9 repelling beads joined by 11 springs

Classical beads a to i move in three dimensions. Each of the springs ab, ah, bc, bi, cd, cg, de, ef, fg, gh, hi has the energy r²/2, and each of the 36 pairs of beads adds 1/r, r being their distance. Springs can cross. Enclose the lowest energy E₀.

Bounds are rounded outwards (lower ones down, upper ones up), the best c down, and energies in other dimensions up. Gaps come from the printed bounds.

For any w > 0, 1/r ≥ m(w) − wr²/2 with m = (3/2)w^(1/3), and equality at w = 1/r³. Giving each pair a weight w leaves Σ m(w) plus a quadratic form in the positions, with the matrix Ω = L − L(w), where L is the springs' graph Laplacian and L(w) that of the weights. So Ω ⪰ 0 proves E₀ ≥ Σ m(w).

Equal weights. The degrees are 2, 3, 3, 2, 2, 2, 3, 3, 2, and det(λ − L) = λ(λ − 2)²(λ³ − 9λ² + 22λ − 9)(λ³ − 9λ² + 24λ − 19). Its lowest nonzero root, 0.50914, must cover the eigenvalue 9w of L(w), so w = 0.05657 (rounded down) and E₀ ≥ 20.72.

Paths. There are 11, 15, 8, 2 pairs at graph distances D = 1, 2, 3, 4. Try w = c/D³. By Cauchy–Schwarz a pair's r² is at most D times the sum of r² along a shortest path, so it loads each spring there by c/D², shared equally among such paths. The loads, divided by c, are
bc gh: 1 + 4/4 + 4/9 + 1/16 = 2.5069
cd fg: 1 + 3/4 + 4/9 + 1/16 = 2.2569
cg: 1 + 4/4 + 2/9 = 2.2222
de ef: 1 + 2/4 + 1/9 + 1/16 = 1.6736
ab ah bi hi: 1 + 2/4 + 1/9 + (1/2)/16 = 1.6424
Loads up to 1 keep Ω ⪰ 0, so c ≈ 0.3989. The unrounded c gives m ≈ 1.1042, 0.5521, 0.3681, 0.2760 and E₀ ≥ 23.92. Testing Ω directly allows c = 0.5026, for 25.83.

Free weights. E is convex in the Gram matrix of the beads, so its minimum in 8 dimensions is easy to find, and its unrounded distances give the best w, here rounded down.
pairs | D | r | w | m
ab ah bi hi | 1 | 1.208 | 0.567 | 1.2415
bc gh | 1 | 1.465 | 0.318 | 1.0238
cd fg | 1 | 1.372 | 0.387 | 1.0931
cg | 1 | 1.313 | 0.441 | 1.1417
de ef | 1 | 1.202 | 0.575 | 1.2473
ac ag ci gi | 2 | 2.305 | 0.0816 | 0.6506
ai | 2 | 1.457 | 0.323 | 1.0292
bd fh | 2 | 2.814 | 0.0448 | 0.5327
bg ch | 2 | 2.018 | 0.121 | 0.7419
bh | 2 | 1.468 | 0.315 | 1.0206
ce eg | 2 | 2.208 | 0.0929 | 0.6794
cf dg | 2 | 2.079 | 0.111 | 0.7209
df | 2 | 1.858 | 0.155 | 0.8058
ad af di fi | 3 | 3.628 | 0.0209 | 0.4132
be eh | 3 | 3.645 | 0.0206 | 0.4112
bf dh | 3 | 3.263 | 0.0287 | 0.4593
ae ei | 4 | 4.256 | 0.0129 | 0.3518
Ω has the diagonal 0.325, 1.018, 1.366, 0.657, 0.597, 0.657, 1.366, 1.018, 0.325, and exact elimination finds only the positive pivots 0.325, 0.441, 0.600, 0.186, 0.04, 0.09, 0.008, 0.003. So E₀ ≥ 27.741. Weights of 14 digits (<0.01 s) give 27.756987, and with the best of 150 descents in 3D,
27.756987 ≤ E₀ ≤ 27.756988.

Relative to the upper bound, the gap is 25% with equal weights, 14% with paths, 6.9% with the best c and under 0.0001% with free weights. The relaxed optimum spans 3 dimensions (numerically), with Σx² = 20.5, 3.67, 1.06 along its principal axes. The best energies found in 1D (32.6397) and in 2D (28.2496) obey the same bound.